Adding strictly correlated electrons to 8 sites of a square lattice

A finite lattice model has any number of electrons, at most one per site. The sites are A (0,0), B (0,1), C (2,1), D (6,0), E (7,0), F (6,1), G (7,1), H (8,1):

  A           D E
  B   C       F G H

The Coulomb pair energy 60/r is rounded to w = 60, 42, 30, 27, 15, 15, 12, 12, 10, 10, 9, 8, 8, 7 at squared distances r² = 1, 2, 4, 5, 16, 17, 25, 26, 36, 37, 49, 50, 64, 65. For 0 ≤ x ≤ 0.9 the mean occupations are ρ = A 0.9, B 0.9, C 0.8, D 0.3, E 0.3, F 0.1 + x, G 0.3, H x. A plan is a mixture of configurations (lists of occupied sites) with these means, and V(x) is the least mean repulsion of any plan.

The pair energies are
   B  C  D  E  F  G  H
A 60 27 10  9 10  8  7
B    30 10  8 10  9  8
C       15 12 15 12 10
D          60 60 42 27
E             42 60 42
F                60 30
G                   60

Lower bounds. For a potential u on the sites, let c be the least of repulsion minus summed u over the 256 configurations. Averaging over a plan gives V(x) ≥ c + Σ u_i ρ_i(x), a line of slope u_F + u_H. Each u below is optimal at the stated x, and a configuration that attains c is in brackets.
1. At x = 0, u = (97, 100, 72, 65, 59, 65, 59, 42) has c = 152 − 334 = −182 (ABCD) and Σuρ = 296.3 + 107x, so V ≥ 114.3 + 107x.
2. At x = 0.9, u = (113, 117, 96, 121, 113, 142, 149, 115) has c = 335 − 711 = −376 (ABCDGH) and Σuρ = 412.9 + 257x, so V ≥ 36.9 + 257x.
3. Lines 1 and 2 cross at x ≈ 0.52, where u = (106, 109, 84, 94, 103, 97, 106, 87) has c = 223 − 499 = −276 (ABCDG) and Σuρ = 361.3 + 184x, so V ≥ 85.3 + 184x.
4. Lines 1 and 3 cross at x ≈ 0.38, where u = (105, 108, 83, 76, 70, 79, 73, 55) has c = 204 − 427 = −223 (ABCDH) and Σuρ = 331.7 + 134x, so V ≥ 108.7 + 134x.
5. Lines 2 and 3 cross at x ≈ 0.66, where u = (106, 109, 87, 112, 106, 130, 124, 90) has c = 223 − 538 = −315 (ABCDG) and Σuρ = 378.7 + 220x, so V ≥ 63.7 + 220x.
6. Lines 1 and 4 cross at x ≈ 0.21, where u = (104, 108, 82, 75, 69, 75, 69, 52) has c = 204 − 421 = −217 (ABCDH) and Σuρ = 327.8 + 127x, so V ≥ 110.8 + 127x.
7. Lines 3 and 4 cross at x ≈ 0.47, where u = (106, 109, 84, 77, 86, 80, 89, 70) has c = 223 − 465 = −242 (ABCDG) and Σuρ = 344.3 + 150x, so V ≥ 102.3 + 150x.
8. Lines 2 and 5 cross at x ≈ 0.72, where u = (113, 116, 94, 119, 113, 137, 145, 111) has c = 223 − 587 = −364 (ABCDG) and Σuρ = 408.1 + 248x, so V ≥ 44.1 + 248x.
9. Lines 1 and 6 cross at x ≈ 0.18, where u = (97, 101, 75, 68, 62, 68, 62, 45) has c = 152 − 341 = −189 (ABCD) and Σuρ = 302.6 + 113x, so V ≥ 113.6 + 113x.
10. Lines 1 and 9 cross at x ≈ 0.12, where u = (97, 100, 74, 67, 61, 67, 61, 44) has c = 152 − 338 = −186 (ABCD) and Σuρ = 299.9 + 111x, so V ≥ 113.9 + 111x.

Upper bounds. At both ends, and wherever the highest line changes, a plan attains it:
x = 0: 0.3 ABCE + 0.3 ABCG + 0.2 ABD + 0.1 ACF + 0.1 BCD costs 0.3·146 + 0.3·146 + 0.2·80 + 0.1·52 + 0.1·55 = 114.3.
Lines 1 and 10, x = 0.4/4 = 0.1: 0.3 ABCE + 0.2 ABCG + 0.1 ABCF + 0.1 ABDG + 0.1 ABDH + 0.1 ACF + 0.1 BCD costs 0.3·146 + 0.2·146 + 0.1·152 + 0.1·139 + 0.1·122 + 0.1·52 + 0.1·55 = 125.
Lines 10 and 9, x = 0.3/2 = 0.15: 0.3 ABCE + 0.15 ABCF + 0.15 ABCG + 0.15 ABDG + 0.1 ACDH + 0.1 BCF + 0.05 ABDH costs 0.3·146 + 0.15·152 + 0.15·146 + 0.15·139 + 0.1·96 + 0.1·55 + 0.05·122 = 130.55.
Lines 9 and 6, x = 2.8/14 = 0.2: 0.2 ABCE + 0.2 ABCF + 0.2 ABCG + 0.1 ABDG + 0.1 ABDH + 0.1 ACDH + 0.1 BCEF costs 0.2·146 + 0.2·152 + 0.2·146 + 0.1·139 + 0.1·122 + 0.1·96 + 0.1·117 = 136.2.
Lines 6 and 4, x = 2.1/7 = 0.3: 0.3 ABCG + 0.2 ABCDH + 0.2 ABEF + 0.1 ABCF + 0.1 ACDH + 0.1 BCEF costs 0.3·146 + 0.2·204 + 0.2·139 + 0.1·152 + 0.1·96 + 0.1·117 = 148.9.
Lines 4 and 7, x = 6.4/16 = 0.4: 0.2 ABCDH + 0.2 ABCFH + 0.2 ABCG + 0.2 ABEF + 0.1 ACDG + 0.1 BCEF costs 0.2·204 + 0.2·207 + 0.2·146 + 0.2·139 + 0.1·114 + 0.1·117 = 162.3.
Lines 7 and 3, x = 17/34 = 0.5: 0.4 ABCFH + 0.2 ABDG + 0.1 ABCEF + 0.1 ABCEH + 0.1 ACDG + 0.1 BCEF costs 0.4·207 + 0.2·139 + 0.1·223 + 0.1·213 + 0.1·114 + 0.1·117 = 177.3.
Lines 3 and 5, x = 21.6/36 = 0.6: 0.4 ABCFH + 0.2 ABCDG + 0.2 ABEFH + 0.1 ACDG + 0.1 BCEF costs 0.4·207 + 0.2·223 + 0.2·226 + 0.1·114 + 0.1·117 = 195.7.
Lines 5 and 8, x = 19.6/28 = 0.7: 0.3 ABCFH + 0.2 ABCDG + 0.1 ABCFG + 0.1 ABDFH + 0.1 ABEFH + 0.1 ACEFH + 0.1 BCEFH costs 0.3·207 + 0.2·223 + 0.1·241 + 0.1·232 + 0.1·226 + 0.1·204 + 0.1·207 = 217.7.
Lines 8 and 2, x = 7.2/9 = 0.8: 0.2 ABCEFH + 0.2 ABCFG + 0.2 ABCFH + 0.2 ABDFH + 0.1 ACDGH + 0.1 BCEFH costs 0.2·320 + 0.2·241 + 0.2·207 + 0.2·232 + 0.1·218 + 0.1·207 = 242.5.
x = 0.9: 0.2 ABCEFH + 0.2 ABCFGH + 0.2 ABDFH + 0.1 ABCFG + 0.1 ABCFH + 0.1 ACDFH + 0.1 BCEFH costs 0.2·320 + 0.2·356 + 0.2·232 + 0.1·241 + 0.1·207 + 0.1·211 + 0.1·207 = 268.2.
Mixing neighbouring plans attains it in between, so V is exact throughout. Its greatest sag below its end-to-end chord is 22.5, and relative to that the largest gap was 48% with 2 lines, 20% with 3, 10% with 4, 4.8% with 5 or 6, 3.0% with 7, 1.6% with 8 and 0.30% with 9.

At a kink two potentials are optimal, so their difference stops a combination of counts n from fluctuating:
x | slope | in every optimal plan
0.1 | 107 → 111 | n(CDEFGH) = 2
0.15 | 111 → 113 | n(BCDEFGH) = 3
0.2 | 113 → 127 | n(ABCDEFGH) = 4
0.3 | 127 → 134 | 4n(FG) + 3n(H) + n(ACDE) = 6, and also n(FGH) = 1
0.4 | 134 → 150 | 16n(EG) + 15n(H) + n(ABCDF) = 19, and also n(EGH) = 1
0.5 | 150 → 184 | n(DEFGH) = 2
0.6 | 184 → 220 | 11n(F) + 6n(DG) + n(CEH) = 13, and also n(DF) = 1
0.7 | 220 → 248 | 3n(GH) + n(ABCDEF) = 7
0.8 | 248 → 257 | 5n(F) + 4n(GH) + 2n(CD) + n(B) = 12, and also n(BGH) = 2
For any bias b between 184 and 220, V(x) − bx is least at x = 0.6. Of the slope's overall rise of 150, the kinks where the total number is sharp carry 14 at x = 0.2 (four electrons) and 28 at x = 0.7 (five electrons).